²⁰F in the d5/2–s1/2–d3/2 shell model with a Gaussian force, spin 0

²⁰F is modelled as one proton and three neutrons outside an inert ¹⁶O core, in the finite basis of the orbits 0d5/2, 1s1/2 and 0d3/2 at ε = 0, 0.9 and 5.1 MeV. They interact only through the force v exp(−r₁₂²/(0.6 b)²), for oscillator orbitals of length b, with v = −72, −48, 0 and 0 MeV in triplet-even, singlet-even, triplet-odd and singlet-odd states. Bound E, the lowest of the 25 levels with spin I = 0.

Bounds are rounded outwards (lower ones down, upper ones up). Gaps come from the printed numbers, and each set of other percentages is rounded to sum to 100%, counting any unlisted rest.

Diagonal elements of the interaction V, in MeV:
d5/2–d5/2, J = 0…5: −1.64, −1.37, −0.44, −0.88, −0.22, −1.63
d5/2–s1/2, J = 2, 3: −0.57, −1.43 (T = 0) and −0.57, 0 (T = 1)
d5/2–d3/2, J = 1…4: −3.01, −1.36, −0.75, −1.63 (T = 0) and 0, −0.22, 0, −0.87 (T = 1)
s1/2–s1/2, J = 0, 1: −1.35, −2.02
s1/2–d3/2, J = 1, 2: −1.43, −0.86 (T = 0) and 0, −0.38 (T = 1)
d3/2–d3/2, J = 0…3: −1.09, −1.09, −0.25, −1.37
Between J = 0 pairs in d5/2, s1/2, d3/2, V ≈ [−1.64, −0.53, −1.34; −0.53, −1.35, −0.43; −1.34, −0.43, −1.09].

Average over all determinants of protons (d5/2)¹, neutrons (d5/2)³. Pair counts times means of the unrounded V, isospin 0 then 1, are 1.75·(−1.344) + 4.25·(−0.385) for d5/2–d5/2. With Σε = 0, this centroid, taken without regard to spin, is −3.99.

H is the sum over 6 pairs of V + (ε₁ + ε₂)/3, whose lowest eigenvalues, with their (J, T), are at least −3.466 (1, 0), −2.312 (0, 1), −1.955 (3, 0) and −1.635 (5, 0). So E ≥ 6·(−3.466) ≥ −20.80. By Yang's bound one pair state holds at most 4·22/(2·24) = 11/6 pairs, so filling the multiplets gives E ≥ (11/2)·(−3.466) + (1/2)·(−2.312) ≥ −20.22.

Minimizing ⟨H⟩ over two-body density matrices that obey necessary conditions gives a lower bound. Coupled to good angular momentum, the matrix has 63 entries, with ⟨I²⟩ = 0 and ⟨T²⟩ ≥ 2. D, Q and G require ⟨O†O⟩ ≥ 0 for O = aa, a†a† and a†a, and T1 and T2 require ⟨O†O + OO†⟩ ≥ 0 for a†a†a† and a†a†a, in blocks labelled by the rank and isospin of O. Where a row's optimum clearly violates a block not yet imposed, one is named. The last row gives up isospin averaging, to fix exactly Z = 1 valence proton.
conditions | blocks, largest size | E ≥ | gap | violated eigenvalue | time
D | 10, 5 | −12.64 | 171% | G(1, 0): −0.39 | 30 ms
DQ | 20, 5 | −12.64 | 171% | G(1, 0): −0.39 | 50 ms
DG | 22, 8 | −9.30 | 98% | T2(5/2, 1/2): −0.040 | 0.2 s
DQG | 32, 8 | −9.30 | 98% | T2(5/2, 1/2): −0.040 | 0.2 s
+T1 | 45, 22 | −9.30 | 98% | T2(5/2, 1/2): −0.040 | 0.3 s
+T2 | 60, 66 | −8.93 | 89% | – | 1 s
+sharp Z | 64, 130 | −7.29 | 53% | – | 19 s
From above, diagonalization (394 states, 50 ms) gives −4.89. So −7.29 ≤ E ≤ −4.89 MeV, with the lower bound from the +sharp Z row, whose own certificate isn't printed. Gaps to that upper bound are shares of 4.52 MeV, the depth of V's lowest eigenvalue.

In the trial state, the DQG certificate's squares make up its gap of 4.41 MeV (D 51%, G 49%). Of its 12 G blocks, these matter most. Listed, from unrounded values, are the lowest eigenvalue at the DQ optimum, the MeV lost if the block is dropped, its squares' value in the trial state, and the main transitions in its leading square (where that is well determined).
block | eigenvalue | loss | value | transitions
(1, 0) | −0.39 | 0.84 | 0.09 | –
(3, 0) | −0.26 | 0.50 | 0.99 | 63% d5/2→d5/2, 15% s1/2→d5/2, 9% d3/2→d3/2
(2, 0) | −0.29 | 0.40 | 1.07 | 69% d3/2→s1/2, 18% s1/2→d5/2, 7% s1/2→d3/2

The orbits' occupations (uncertified), and the number of pairs in the fullest J = 0 isotriplet:
optimum | d5/2 | s1/2 | d3/2 | pairs
DQ | 2.86 | 0.88 | 0.27 | 4.00
DQG | 3.16 | 0.59 | 0.26 | 1.45
+T1 | 3.16 | 0.59 | 0.26 | 1.45
+T2 | 3.20 | 0.58 | 0.23 | 1.45
diagonalization | 2.16 | 1.76 | 0.09 | 0.76

The lowest level of each of these spins, with the same H, has these two lower bounds and upper bound:
I | DQG | +T2, proton number fixed exactly | E ≤
0 | −9.30 | −7.29 | −4.89
1 | −9.39 | −7.55 | −6.11
2 | −9.17 | −7.57 | −6.39
3 | −8.82 | −7.34 | −6.00
4 | −8.34 | −6.91 | −6.36
5 | −7.71 | −6.30 | −5.64
6 | −6.91 | −5.48 | −4.32
These figures can't order I = 0, 1, 3 or 4 against I = 2. Above the I = 2 level, I = 5 lies at 0.09 to 1.93 and I = 6 lies at 0.91 to 3.25 MeV.